Weighted clusters for the SU(3) Heisenberg model on the triangular lattice

SU(3) spins, each with three colours, sit on the infinite triangular lattice. Its 2D cell has one site (A), and A(1,0) is A shifted by (1,0) cells. Each cell's three bonds are equivalent, with J = 1: A–A(1,0), A–A(0,1), A–A(1,−1).
H = Σ J Pᵢⱼ counts each bond once. Pᵢⱼ swaps two sites' colours. Bound the ground-state energy per site, e.

Bounds are rounded outwards (lower ones down, upper ones up), and a tiny safety margin can shift even round values. Unless stated otherwise, gaps and percentages come from the printed numbers.

Let p be the mean of ⟨P⟩ over the bonds. Then e = 3p. The contents of Young diagrams with at most three rows show 6p ≥ −2 on a six-arm star (A, A(1,0), A(−1,0), A(0,1), A(0,−1), A(1,−1), A(−1,1)). Multiplying by 0.5 gives e ≥ −1.0000.

Any state bounds e from above. These repeat a unit along the given cell vectors, perhaps with commuting or disjoint gates on top, so that interval arithmetic can evaluate them on the infinite lattice.
optimized unit | repeated by | e ≤
three unentangled spins | (1,1) (1,−2) | 10⁻⁶
one 10-site and one 8-site cluster | (4,−2) (1,4) | −0.4402
one 10-site and one 8-site cluster joined by six 3-site gates | (3,0) (3,−6) | −0.5534

For Anderson's cluster bound, spread one cell's total coupling, 3 for p, over the matching terms in a cluster, to make an operator W. Averaged over its symmetry copies, ⟨W⟩ = e in the ground state, so e ≥ λ for its lowest eigenvalue λ. The weights can be tuned, and other terms added with weights that cancel over equivalent places, since neither changes that average. These are five of 31 clusters tried with tuned weights, each the best trade-off of bound and simplicity in its size range, except IV, picked as a weaker contrast:
I, a bond with two of its eight neighbours: A, A(1,0), A(0,1), A(1,−1)
II, A with its six neighbours: A, A(1,0), A(−1,0), A(0,1), A(0,−1), A(1,−1), A(−1,1)
III, A with its six neighbours and two further sites: A, A(−1,0), A(0,−1), A(−1,1), A(1,0), A(0,1), A(1,−1), A(1,−2), A(−1,2)
IV, a triangle with six of its nine neighbours: A, A(1,0), A(0,1), A(−1,0), A(0,−1), A(2,0), A(0,2), A(2,−1), A(−1,2)
V, A with its six neighbours and four further sites: A, A(−1,0), A(0,−1), A(−1,1), A(1,0), A(0,1), A(1,−1), A(1,−2), A(−1,2), A(−1,−1), A(−2,1)

The table has certified lower bounds on e, with the number of free weights in brackets. The gap is from a row's best bound to the best trial state's energy, relative to 1.5534, that state's depth below the infinite-temperature energy 1.
cluster | sites | bonds | equal weights | tuned weights | added pair terms | added three-site terms | gap | seconds
I | 4 | 5 | −1.8001 | −1.5001 (1) | none free | none free | 61% | 0.1
II | 7 | 12 | −1.1514 | −1.0001 (1) | none free | −1.0001 (2) | 29% | 0.4
III | 9 | 16 | −1.4086 | −1.0001 (4) | −1.0001 (8) | −1.0001 (22) | 29% | 2
IV | 9 | 12 | −2.1124 | −1.4628 (2) | −1.4349 (3) | −1.3454 (7) | 51% | 1
V | 11 | 20 | −1.1653 | −0.9687 (10) | −0.9402 (25) | not run | 25% | 19
On V, tuned weights close 32% of the gap from −1.1653 and added pair terms 4.7%. The 7 sites of II beat the 9 of IV by 0.3453.

Number the sites of V from 1 to 11. Each row's terms share its weight evenly.
for | terms | equal weight | mean in a ground state of that W | tuned weight
p | 1–2 | 0.15 | −0.101 | 0.401
p | 1–3, 1–4 | 0.3 | 0.055 | 0.829
p | 1–5 | 0.15 | −0.777 | 0.321
p | 1–6, 1–7 | 0.3 | −0.219 | 0.673
p | 2–3, 2–4 | 0.3 | −0.385 | 0.149
p | 2–10, 2–11 | 0.3 | −0.431 | 0.16
p | 3–7, 4–6 | 0.3 | −0.429 | 0.086
p | 3–8, 4–9 | 0.3 | −0.507 | 0.152
p | 3–10, 4–11 | 0.3 | −0.428 | 0.142
p | 5–6, 5–7 | 0.3 | −0.406 | 0.016
p | 6–9, 7–8 | 0.3 | −0.695 | 0.071
Equal weights let p be −0.777 on 1–5 but 0.055 on the equivalent 1–3. Tuning gives these two terms the weights 0.32 and 0.41, and both means become −0.323 in a mixture of the tuned W's lowest states. For the Young diagrams [4,4,3], [5,3,3], [5,4,2], [6,3,2], [7,2,2], W's lowest levels are −0.9688, −0.9686, −0.9391, −0.9029, −0.8456, and no other sector goes below the least of them. With these rounded weights, interval Cholesky factorization proves W ≥ −0.9689, so e ≥ −0.9689. The table's −0.9687 comes from a separate certificate, with the weights tuned to seven decimals.

That optimum still tells apart operators that the lattice makes equivalent. Added terms equalize the sets (a), (b) and (c) in turn.
set | added terms | mean just before its turn | weight
(a) | P on 2–5 | 0.163 | 0.017
(a) | P on 2–8, 2–9 | 0.170 | 0.021
(a) | P on 3–6, 4–7 | 0.188 | 0.085
(a) | P on 3–11, 4–10 | 0.132 | 0.028
(a) | P on 5–8, 5–9 | −0.068 | −0.104
(a) | P on 6–11, 7–10 | 0.048 | −0.047
(b) | P on 3–9, 4–8 | 0.106 | 0.086
(b) | P on 5–10, 5–11 | −0.189 | −0.059
(b) | P on 6–8, 7–9 | −0.041 | −0.012
(b) | P on 6–10, 7–11 | −0.061 | −0.015
(c) | P on 1–8, 1–9 | 0.723 | −0.072
(c) | P on 1–10, 1–11 | 0.727 | −0.079
(c) | P on 2–6, 2–7 | 0.772 | 0.056
(c) | P on 3–4 | 0.784 | 0.055
(c) | P on 3–5, 4–5 | 0.749 | 0.025
(c) | P on 6–7 | 0.810 | 0.034
(c) | P on 8–10, 9–11 | 0.678 | −0.023
(c) | P on 10–11 | 0.709 | 0.004
The eleven earlier weights are now 0.364, 0.837, 0.288, 0.561, 0.156, 0.144, 0.13, 0.206, 0.199, 0.087, 0.028. With this rounding, W ≥ −0.9403, so e ≥ −0.9403, a gain of 0.0286. With unrounded weights, the three steps bring 43%, 38% and 19% of the gain. The table's −0.9402 comes from a separate certificate, with the weights tuned to seven decimals.

The best lower bound is the table's entry for V with added pair terms, whose certificate isn't printed. So −0.9402 ≤ e ≤ −0.5534, which is 0.5534 to 0.9402 below the unentangled state's 0. Diagonalizing 9 sites with periods (3,0) (0,3) gives an uncertified −1.0000, which the lower bound rules out for the infinite lattice.